Second-order bounds on the occupation of π₆ in 3-chlorophenol

3-Chlorophenol, C₆H₅ClO, is the planar ring C(OH)–CH–C(Cl)–CH–CH–CH, numbered 1 to 6 in that order, with O7 on C1 and Cl8 on C3. The ring atoms lie on a circle in the yz plane, with z pointing from its centre to C1 and numbers increasing from +z towards +y, and outside bonds are radial (120° angles within substituents, O–H turned towards the next ring atom). It has C1–C2 = 1.41, C2–C3 = 1.40, C3–C4 = 1.40, C4–C5 = 1.40, C5–C6 = 1.40, C6–C1 = 1.40, C1–O7 = 1.35, C3–Cl8 = 1.75, O–H = 0.97 and C–H = 1.09 Å. Ĥ is the Coulomb Hamiltonian of 10 π electrons (56 more are frozen) in 8 orbitals: π₁² π₂² π₃² π₄² π₅² of Hartree–Fock (RHF) in cc-pVDZ, and the 3 virtual π combinations closest to the STO-3G space. Its rounded integrals define a finite-basis problem, not the continuum one. Energies are in Eh, with totals counted from E(RHF) = −764.502 Eh. The Fock levels are π₁ −0.600 (60% on O7), π₂ −0.528 (38% on Cl8), π₃ −0.456 (47% on Cl8), π₄ −0.344 (35% on C2), π₅ −0.320 (31% on C4), π₆ 0.216 (28% on C3), π₇ 0.231 (35% on C1) and π₈ 0.446 (18% each on C1 and C6). Percentages are uncertified weights of orbitals on atoms and, below, of vectors in excitations i → a of the RHF determinant (only the largest are listed).

ψ is the lowest of 1176 ¹A′ states (in Cs), and A is the occupation of π₆, the number of electrons in that orbital. Operators are projected on these states. Enclose ⟨A⟩ in ψ with a width quadratic in the error of the trial states φ: the normalized Møller–Plesset wavefunctions through a given order. A sharp floor under the second level may be used. Bounds are rounded outwards. Widths are taken from the printed bounds; other table entries, intermediate steps and diagnostics use unrounded values.

As exceptions, shares of the width and ratios quoted in the text come from the printed numbers. The bound s on the sine of φ's angle to ψ is rounded up.

The one-electron matrix of A has the rounded eigenvalues 0 (×7), 1. Filling the unrounded ones from either end with 5 pairs gives A₋ = 0 ≤ A ≤ A₊ = 2. The second ¹A′ level (42% π₅ → π₆), rounded down, is β = 0.169. A verified Cholesky factorization of Ĥ − β plus a rank-one term proves that only ψ lies below it (this step needs the whole matrix, and is not timed below). Let E and a be the means in φ, r = (Ĥ − E)φ, σ = ‖r‖ and f = (A − a)φ. By Temple and Eckart, the sine of φ's angle to ψ is at most s = σ/√(σ² + (β − E)²).

For x ⊥ φ, subtracting [Ĥ, |x⟩⟨φ| − |φ⟩⟨x|] from A leaves ⟨A⟩ unchanged since ψ is an eigenstate (the hypervirial theorem). In φ, the mean becomes a′ = a − 2⟨r, x⟩ and the spread ρ = ‖f − Kx‖, where K is Ĥ − E projected off φ. Splitting ψ along and across φ then puts ⟨A⟩ between a′ ∓ 2sρ + s²(A∓ − a′ ∓ 2σ‖x‖), and solving Kx ≈ f removes the term linear in s.

Order 6 has E = −0.0666 and σ = 0.005464, so s = 0.005464/√(0.005464² + 0.2356²) ≈ 0.0232. It has a = 0.07746, ‖f‖ = 0.3368 and ⟨r, f⟩ = −0.000687. On f, K has mean 0.70872 and root mean square 0.74244, so the best multiple is x = (0.70872/0.74244²) f = 1.29 f, with ρ = 0.3368×√(1 − (0.70872/0.74244)²) ≈ 0.100. With x minimizing ρ among m vectors f, Kf, …:
m | ms | ρ | ‖x‖ | a′ | 2sρ | lower | upper
0 | – | 0.337 | 0 | 0.07746 | 0.0156 | 0.061 | 0.095
1 | 3 | 0.100 | 0.433 | 0.07923 | 0.00465 | 0.074 | 0.085
2 | 10 | 0.0372 | 0.509 | 0.07984 | 0.00172 | 0.0780 | 0.0827
4 | 17 | 0.00827 | 0.531 | 0.07998 | 0.000384 | 0.0795 | 0.0815
8 | 26 | 0.000883 | 0.534 | 0.08000 | 4.09×10⁻⁵ | 0.0799 | 0.0811
16 | 38 | 1.70×10⁻⁵ | 0.534 | 0.08000 | 7.88×10⁻⁷ | 0.0799 | 0.0811

At m = 8 the bounds are 0.08000 − 4.09×10⁻⁵ − 0.000538×(0.080 + 0.0058) and 0.08000 + 4.09×10⁻⁵ + 0.000538×(1.920 + 0.0058). The two terms in ρ are then 6.8% of the width, against 92% at m = 0. The last x is 42% π₄² → π₆², 16% π₄ π₅ → π₆ π₇ and 5.4% π₄ π₅ → π₆², and its largest contributions to a′ − a are 0.00041 (π₄ π₅ → π₆ π₇), 0.00038 (π₄² → π₆²) and 0.00018 (RHF).

Diagonalization gives 0.080041, from which these errors are counted. Each row uses the first m within 15% of its best width, and the last column divides its width by 0.0800, the distance from RHF's 0 to the uncertified true 0.0800 (A₋ or A₊ marks a bound no better than that):
φ | dimension | σ | s | error of a | of the last a′ | width at m = 0 | m used | lower | upper | relative width
RHF | 1 | 0.228 | 0.803 | −0.080 | −0.080 | 1.3 | 0 | A₋ | 1.3 | 16
order 1 | 136 | 0.0984 | 0.408 | −0.054 | −0.020 | 0.52 | 4 | 0.03 | 0.40 | 4.6
order 2 | 901 | 0.0548 | 0.232 | −0.033 | −0.0066 | 0.28 | 4 | 0.06 | 0.19 | 1.6
order 3 | 1176 | 0.0318 | 0.135 | −0.019 | −0.0021 | 0.18 | 4 | 0.073 | 0.116 | 0.54
order 4 | 1176 | 0.0181 | 0.0769 | −0.010 | −0.00061 | 0.13 | 8 | 0.078 | 0.092 | 0.17
order 6 | 1176 | 0.00546 | 0.0232 | −0.0026 | −4.2×10⁻⁵ | 0.034 | 8 | 0.0799 | 0.0811 | 0.015
order 8 | 1176 | 0.00142 | 0.00605 | −0.00040 | −1.8×10⁻⁶ | 0.0084 | 16 | 0.080036 | 0.080110 | 0.00093

For RHF the commutator gains less than 15%. From order 1 to order 8, s falls 67-fold, the plain width 62-fold and the corrected one 5000-fold. The largest changes of occupation from RHF are π₄ −0.072, π₅ −0.071, π₆ +0.080, π₇ +0.076 and π₈ +0.032 (uncertified).